A two-dimensional donor with Rashba and Dresselhaus couplings, in a Zeeman field

In effective atomic units, H = ½p² + σ_xp_y − 0.25σ_z − 1/r, with Pauli matrices σ. The Rashba and Dresselhaus constants are 0.5 and 0.5, with x along [110]. Enclose E, the lowest level with J_z = L_z + σ_z/2 ≡ −1/2 mod 2, in the 2D continuum.

Bounds, including intermediate ones, are rounded outwards (lower ones down, upper ones up), and each ε up to which W ≥ 0 is proved is rounded down. Gaps and percentages come from the printed numbers.

Without the attraction, H₀ has the lowest band ½p² − √(p_y² + 0.25²). At its minimum the spin makes an angle with the field whose cosine is 0.25, and the energy is E₀ = −1²/2 − 0.25²/2 = −0.53125.

Absorbing the coupling into a matrix gauge field costs at most 1/2, so the diamagnetic inequality gives E ≥ −2 − 0.5 − 0.25 = −2.75. Giving 0.33p² to the attraction puts its lowest level in this sector, n = 1/2, at −2/0.66. Then the band of H₀ − 0.33p² starts at −1²/0.68 − 0.34·0.25²/2 ≥ −1.482. Together, E ≥ −4.513. From above, the trial function e^(−λr) with n, m, spin = 1/2, 0, ↓ has ⟨H⟩ = 0.5λ² − 2λ + 0.25, and λ = 2 gives E ≤ −1.75.

To prove E ≥ ε, show that H − ε has no negative eigenvalue. For a share t of the kinetic energy, write H − ε = [t(p² + λ²)/2 − 1/r] + W. The bracket is diagonal in the Sturmians, which are Coulomb functions with the common exponent λ and ⟨1/r⟩ = 1. Its entries are tλn − 1, with n = radial nodes + |m| + ½, so only the first few are negative. If W ≥ 0, then W ≥ WP(PWP)⁻¹PW for any projector P (Aronszajn), and with P on a few Sturmians that leaves a finite matrix. For one function φ, with w = ⟨s, Wφ⟩ on each Sturmian s, the determinant changes sign, so that one negative eigenvalue is lifted, if ⟨φ, Wφ⟩ + Σw²/(tλn − 1) < 0. Sturmians left out of a table have w = 0.

Take t = 0.57, λ = 2.2 and ε = −2.59. Then the band of H₀ − 0.285p² starts at −1²/0.86 − 0.43·0.25²/2 ≥ −1.17623. That is at least ε + tλ²/2 = −1.2106, so W ≥ 0. For the single Sturmian φ with n, m, spin = 1/2, 0, ↓,
  Wφ = [0.473/r + 0.17 + σ_xp_y − 0.25σ_z]φ.
The table has each operator's element between s and φ at λ = 1. By scaling, w is their sum with the weights 0.17/2.2 ≈ 0.077273, 1 and −0.25/2.2 ≈ −0.11364, plus 0.473 for s = φ.
s (n, m, spin) | overlap | σ_xp_y | σ_z | w | tλn − 1 | w²/(tλn − 1)
1/2, 0, ↓ | 1/2 | 0 | −1/2 | 0.5685 | −0.373 | −0.8665
3/2, 0, ↓ | −1/2 | 0 | 1/2 | −0.09546 | 0.881 | 0.01034
3/2, 1, ↑ | 0 | √2/4 | 0 | 0.3536 | 0.881 | 0.1419
3/2, −1, ↑ | 0 | −√2/4 | 0 | −0.3536 | 0.881 | 0.1419
The last column and ⟨φ, Wφ⟩ = 0.5685 add up to −0.0039 < 0. That lifts the bracket's only negative entry, so E ≥ −2.59.

A mixture φ = Σ c·s does better, at t = 0.57, λ = 2 and ε = −2.37. Then the band of H₀ − 0.285p² starts at −1²/0.86 − 0.43·0.25²/2 ≥ −1.17623. That covers ε + tλ²/2 = −1.23. With ⟨X⟩ for ⟨s, Xφ⟩ at λ = 2,
  w = ⟨s, Wφ⟩ = 0.86·n·c + 0.37⟨1⟩ + ⟨σ_xp_y⟩ − 0.25⟨σ_z⟩.
s (n, m, spin) | c | ⟨1⟩ | ⟨σ_xp_y⟩ | ⟨σ_z⟩ | w | tλn − 1 | w²/(tλn − 1)
1/2, 0, ↓ | 15 | 3.5000 | −1.4142 | −3.5000 | 7.2058 | −0.43 | −120.75
3/2, 0, ↓ | 1 | −3.0000 | 0 | 3.0000 | −0.57000 | 0.71 | 0.458
3/2, 1, ↑ | −2 | −1.5000 | 5.3033 | −1.5000 | 2.5433 | 0.71 | 9.1104
3/2, −1, ↑ | 2 | 1.5000 | −5.3033 | 1.5000 | −2.5433 | 0.71 | 9.1104
5/2, 0, ↓ | 0 | −0.50000 | 1.4142 | 0.50000 | 1.1042 | 1.85 | 0.659
5/2, 1, ↑ | 0 | 0.86603 | 0.61237 | 0.86603 | 0.71629 | 1.85 | 0.277
5/2, −1, ↑ | 0 | −0.86603 | −0.61237 | −0.86603 | −0.71629 | 1.85 | 0.277
5/2, 2, ↓ | 0 | 0 | −1.7321 | 0 | −1.7321 | 1.85 | 1.6217
5/2, −2, ↓ | 0 | 0 | −1.7321 | 0 | −1.7321 | 1.85 | 1.6217
Here Σ cw = 97.34 and the last column sums to −97.61. Their total is negative, so E ≥ −2.37.

Now P takes all Sturmians with n ≤ N. The upper bound is Rayleigh–Ritz's in the same shells, with its own λ, and both are checked in interval arithmetic.
N | functions | λ | t | lower | upper | gap/binding | seconds, given λ
1/2 | 1 | 2.3 | 0.54 | −2.60 | −1.75 | 0.47 | 0.009
3/2 | 4 | 2.2 | 0.53 | −2.362 | −2.274 | 0.049 | 0.009
5/2 | 9 | 2.2 | 0.52 | −2.3337 | −2.3266 | 0.0039 | 0.009
9/2 | 25 | 2.2 | 0.52 | −2.331792 | −2.331749 | 2.4e-5 | 0.01
13/2 | 49 | 2.2 | 0.52 | −2.33178132 | −2.33178109 | 1.3e-7 | 0.01
λ and t are only roughly tuned in each row, so a row can do worse than an earlier bound. The binding energy obeys 1.80053109 ≤ E₀ − E ≤ 1.80053132, and relative gaps use its lower end. The earlier lower bounds fall short of the best upper one by 23% (diamagnetic inequality), 121% (shared kinetic energy), 14% (one-function projection) and 2.1% (mixture).

Perturbation theory from −2 adds 0.25 at first order, and −0.5 (|m| = 1) at second order. Its total, −2.2500, is above the best upper bound by 4.5% of the binding energy.

Keeping only the lowest angular momenta, at N = 9/2 and the same λ, with t searched afresh:
max abs(m) | its weight in ψ at N = 13/2 (uncertified) | lower | upper
0 | 0.7999 | −2.56 | −1.75
1 | 0.1866 | −2.357 | −2.287
2 | 0.0125 | −2.3332 | −2.3284
3 | 0.0010 | −2.33190 | −2.33152

At N = 9/2 and λ = 2.2, a small t leaves more Sturmians with tλn < 1, and a large t makes W ≥ 0 fail sooner:
t | 1/(tλ) | W ≥ 0 is proved up to ε = | lower
0.05 | 9.09 | −0.678 | none found
0.1 | 4.55 | −0.826 | −2.3332
0.3 | 1.52 | −1.463 | −2.331847
0.52 | 0.874 | −2.316 | −2.331792
0.76 | 0.598 | −3.931 | −3.94

The best Ritz function's moments (uncertified), with the first trial's in brackets, are ⟨1/r⟩ ≈ 3.86 (4.00), ⟨r⟩ ≈ 0.526 (0.500), ⟨σ_xp_y⟩ ≈ −1.11 (0) and ⟨σ_z⟩ ≈ −0.625 (−1.00).

Other levels, bounded the same way:
sector | level | lower | upper | level − E ≥ | ≤
J_z ≡ 1/2 mod 2 | 1 | −2.6874 | −2.6873 | −0.3557 | −0.3555

Varying the Zeeman field:
Zeeman field | E₀ | binding at least | at most
0 | −0.5 | 1.9999 | 2.0001
0.125 | −65/128 | 1.9052 | 1.9053
0.25 | −0.53125 | 1.8005 | 1.8006
0.5 | −0.625 | 1.5657 | 1.5659
1 | −1 | 1.0379 | 1.0380